Sharing out the kinetic energy in H₁₃¹²⁺ as a 13-gon

Nuclei 1–13, each of charge 1, are fixed in order around a regular 13-gon of side 0.6 about the origin of the xy plane, with 1 on the x axis. An electron in ℝ³, at distances r₁, …, r₁₃ from them, has H = −½Δ − 1/r₁ − … − 1/r₁₃ in atomic units. How well do fragments of fewer than 13 nuclei bound its ground energy E from below?

Bounds are rounded outwards (lower ones down, upper ones up), and distances before "or more" down. Gaps, and the percentages of them closed, come from the printed bounds.

The point group D₁₃h makes all 13 sites equivalent. The distances are
site | to 1–13
1 | 0.6 (×2), 1.17 (×2), 1.66 (×2), 2.06 (×2), 2.34 (×2), 2.49 (×2)

If H is an average of Hamiltonians with charges on fewer sites, E is at least the average of their ground energies, since H's ground state is a trial state for each of these fragments. If each fragment's weight is shared among its images under D₁₃h, it's enough to match the total charge 13 on {1–13}. Single atoms do best with charge 13 each, which gives E ≥ −84.5. For more sites, a search with linear programs picks weights, and charges in steps of 1. Beyond pairs it skips some sets of sites, favouring the most spread out. Pairs are certified in spheroidal coordinates, larger fragments by Birman–Schwinger.

With nearest-neighbour pairs:
−½Δ − 6/r₁ − 6/r₂ (sites 0.6 apart) ≥ −30.08, weight 1/2
−½Δ − 7/r₁ − 7/r₂ ≥ −38.18, weight 1/2
The charges add up: (1/2)(12) + (1/2)(14) = 13 on {1–13}. So E ≥ −(1/2)(30.08) − (1/2)(38.18) ≥ −34.13.

With all pairs:
−½Δ − 6/r₁ − 6/r₇ (sites 2.49 apart) ≥ −20.42, weight 1/2
−½Δ − 7/r₁ − 7/r₇ ≥ −27.32, weight 1/2
The charges add up: (1/2)(12) + (1/2)(14) = 13 on {1–13}. So E ≥ −(1/2)(20.42) − (1/2)(27.32) ≥ −23.87.

With triples:
−½Δ − 4/r₁ − 4/r₅ − 4/r₉ (sites 2.06, 2.34, 2.06 apart) ≥ −12.01, weight 2/3
−½Δ − 5/r₁ − 5/r₅ − 5/r₉ ≥ −17.60, weight 1/3
The charges add up: (2/3)(12) + (1/3)(15) = 13 on {1–13}. So E ≥ −(2/3)(12.01) − (1/3)(17.60) ≥ −13.88.

With quadruples:
−½Δ − 3/r₁ − 3/r₄ − 3/r₇ − 3/r₁₀ (sites 1.66, 2.49, 2.06, 1.66, 2.49, 1.66 apart) ≥ −9.74, weight 3/4
−½Δ − 4/r₁ − 4/r₄ − 4/r₇ − 4/r₁₀ ≥ −14.76, weight 1/4
The charges add up: (3/4)(12) + (1/4)(16) = 13 on {1–13}. So E ≥ −(3/4)(9.74) − (1/4)(14.76) ≥ −11.00.

With quintuples:
−½Δ − 3/r₁ − 2/r₃ − 3/r₅ − 3/r₈ − 3/r₁₁ (sites 1.16 or more apart) ≥ −11.23, weight 3/4
−½Δ − 2/r₁ − 2/r₃ − 2/r₆ − 2/r₈ − 2/r₁₁ (sites 1.16 or more apart) ≥ −7.35, weight 1/4
The charges add up: (3/4)(14) + (1/4)(10) = 13 on {1–13}. So E ≥ −(3/4)(11.23) − (1/4)(7.35) ≥ −10.26.

With sextuples:
−½Δ − 2/r₁ − 2/r₃ − 2/r₅ − 2/r₇ − 2/r₉ − 2/r₁₁ (sites 1.16 or more apart) ≥ −9.02, weight 5/6
−½Δ − 3/r₁ − 3/r₃ − 3/r₅ − 3/r₇ − 3/r₉ − 3/r₁₁ ≥ −14.79, weight 1/6
The charges add up: (5/6)(12) + (1/6)(18) = 13 on {1–13}. So E ≥ −(5/6)(9.02) − (1/6)(14.79) ≥ −9.99.

All 13 nuclei together, with 20 Sturmian shells each, give −9.5521 ≤ E ≤ −9.5497 in 3.5 s. Gaps are measured from −9.5497.
fragments | site sets tried | lower | gap/(−E) | previous gap closed | added time
atoms | 1 | −84.5 | 785% | – | –
nearest-neighbour pairs | 1 | −34.13 | 257% | 67% | 0.2 s
all pairs | 6 | −23.87 | 150% | 42% | 0.9 s
triples | 4 | −13.88 | 45% | 70% | 12 s
quadruples | 4 | −11.00 | 15% | 67% | 19 s
quintuples | 4 | −10.26 | 7.4% | 51% | 12 s
sextuples | 4 | −9.99 | 4.6% | 38% | 20 s

By weight, the chosen pairs are 2.49 apart, against 1.72 over all 78 pairs. Searching again without one pair and its equivalents takes −23.87 to −24.03 for {1,7}. The pair bound lets each fragment choose its own state, with these uncertified moments:
state | ⟨−½Δ⟩ | ⟨1/r⟩ at 1–13
{1,7}, charges 6, 6 | 18.0 | 3.20
{1,7}, charges 7, 7 | 24.5 | 3.70
all 13 | 1.5 | 0.848
On average they pay 21.3 of kinetic energy for 45.2 of attraction, where the real state pays 1.5 for 11.0.

The nuclei repel by at least 57.71, so the −34.13 from nearest-neighbour pairs, unlike the atoms' bound, puts this geometry above −0.5, the energy of hydrogen and 12 distant bare nuclei.